H in a slab of width 1.2 and in a magnetic field of 2: a moment bootstrap for the energy, and which identities to add

An electron moves at distance r from a nucleus of charge 1 fixed at the origin. A magnetic field of strength 2 is parallel to z. In the symmetric gauge, and with spin left out, it adds 2²/8 times the squared distance from the axis. A hard wall confines it to −0.6 ≤ z ≤ 0.6. E is the lowest level with angular momentum 0 about the z axis. In atomic units
  H = −∇²/2 + V, with V = (r² − z²)/2 − 1/r.
A large variational calculation gives E ≈ 2.61889 (computed). The task is to prove a lower bound without a basis set.

The configurations are |z| ≤ r with −0.6 ≤ z ≤ 0.6. The lowest state is unique and has no nodes, so it is a function of r and z that is even in z. With Δ = ∇²,
  |∇r|² = 1, |∇z|² = 1, ∇r·∇z = z/r, Δr = 2/r, Δz = 0.

Let ψ be the lowest state, ⟨X⟩ the mean of X with weight |ψ|², and g = ∇ ln ψ. For any function f, ⟨f(H − E)⟩ = 0, which after integrating by parts reads
  ⟨f|g|²/2 + f(V − E) − Δf/4⟩ = 0.
For any vector field Y, integrating by parts gives
  ⟨Y·g + div Y/2⟩ = 0,
where div(h∇v) = ∇h·∇v + hΔv. Here Y and ∇f must stay bounded near the charges, have no jumps, and grow at most like a power, so that no boundary term is left. The bootstrap keeps a few of these identities, forgets that they come from a wave function, and allows any probability distribution of the configuration and of g that satisfies them. The bound is the lowest energy of any allowed distribution. An identity that this distribution already satisfies can't improve it alone. One that it violates may not either, if other distributions tie with it. To prove a bound, add the identities with multipliers, so that f and Y become sums. Completing the square in g gives
  ⟨f(V − E) − Δf/4 + div Y/2 − |Y|²/(2f)⟩ ≤ 0, provided that f ≥ 0.
So if the function in these brackets is nowhere negative with E₀ in place of E, then (E − E₀)⟨f⟩ ≥ 0, and E ≥ E₀. “Proved” means that this was verified rigorously for all configurations by Bernstein subdivision. Proved bounds are rounded down, and the gaps and their percentages come from the bounds and E as printed. Limits are for ε → 0⁺, and a vanishing probability can still add to a mean that is large there. The distributions are rounded, so they meet even the kept identities only to within about 3% of their terms.

Each round scans a list of 16 simple identities for single additions, taking each f with its matching Y. It also looks for groups, by adding all the identities up to some degree and, if they gain, dropping the least useful in turn. It sets aside additions that gain too little, are numerically doubtful, or would bring more than 6 new identities or 17 in all. Of the rest it keeps the one with the largest estimate of ln(old gap/new gap)/(n + 1), even if another has a better bound. Here n is the number of identities added, and the gap is to the computed E. Any other additions shown are picked afterwards, and only if their bounds are worse and don't nearly tie.

Start with (1) and (2):
  (1) f = 1: ⟨|g|²⟩/2 + ⟨r² − z²⟩/2 − ⟨1/r⟩ − E = 0.
  (2) Y = ∇r: ⟨∇r·g⟩ + ⟨1/r⟩ = 0.
With f = 1 and Y = 1.4∇r, E ≥ −0.4 is proved, which leaves a gap of 3.0 to the computed E.

Round 1. Some of the candidate identities:
  (3) f = z²: ⟨z²|g|²⟩/2 − 1/2 − ⟨z²/r⟩ + ⟨z²(r² − z²)⟩/2 − E⟨z²⟩ = 0.
  (4) Y = z∇z: ⟨z∇z·g⟩ + 1/2 = 0.
  (5) f = r²: ⟨r²|g|²⟩/2 − 3/2 − ⟨r⟩ + ⟨r²(r² − z²)⟩/2 − E⟨r²⟩ = 0.
  (6) Y = r²∇r: ⟨r²∇r·g⟩ + 2⟨r⟩ = 0.
  (7) Y = z²∇r: ⟨z²∇r·g⟩ + 2⟨z²/r⟩ = 0.
  (8) f = r: ⟨r|g|²⟩/2 − ⟨1/r⟩/2 − 1 + ⟨r(r² − z²)⟩/2 − E⟨r⟩ = 0.
  (9) Y = r∇r: ⟨r∇r·g⟩ + 3/2 = 0.
Adding identities to those kept so far would give (computed):
  (4): no gain (meaning under about 1% of what is left to gain)
  (5) and (6): E ≥ −0.07
  (8) and (9): E ≥ −0.06
  (3) and (7): E ≥ 0.75
Keep (3) and (7). Leaving one of them out would give, for example (computed):
  (3) alone: E ≥ 0.50
  (7) alone: E ≥ −0.17
With f = 1 − 2.1z² and Y = (1.07 − z²)∇r, E ≥ 0.73 is proved, which leaves a gap of 1.9.

Round 2. Some of the candidate identities:
  (10) f = rz²: ⟨rz²|g|²⟩/2 − ⟨r⟩/2 − 3⟨z²/r⟩/2 − ⟨z²⟩ + ⟨rz²(r² − z²)⟩/2 − E⟨rz²⟩ = 0.
  (11) Y = rz²∇r: ⟨rz²∇r·g⟩ + 5⟨z²⟩/2 = 0.
Adding identities to those kept so far would give (computed):
  (9): E ≥ 0.79
  (5), (6), (9), (10) and (11): E ≥ 1.29
  (4): E ≥ 0.87
Keep (5), (6), (9), (10) and (11). Leaving one of them out would give, for example (computed):
  (5), (6), (9) and (10) alone: E ≥ 0.97
  (5), (6), (9) and (11) alone: E ≥ 0.82
With f = 1 + 0.7r² − 0.6z² − 4rz² and Y = (1.14 + 1.2r + r² − 1.8z² − 7rz²)∇r, E ≥ 1.12 is proved, which leaves a gap of 1.5.
One more round was tried, but did not end in a better proved bound.

With 9 identities, the gap is 50% of the first one.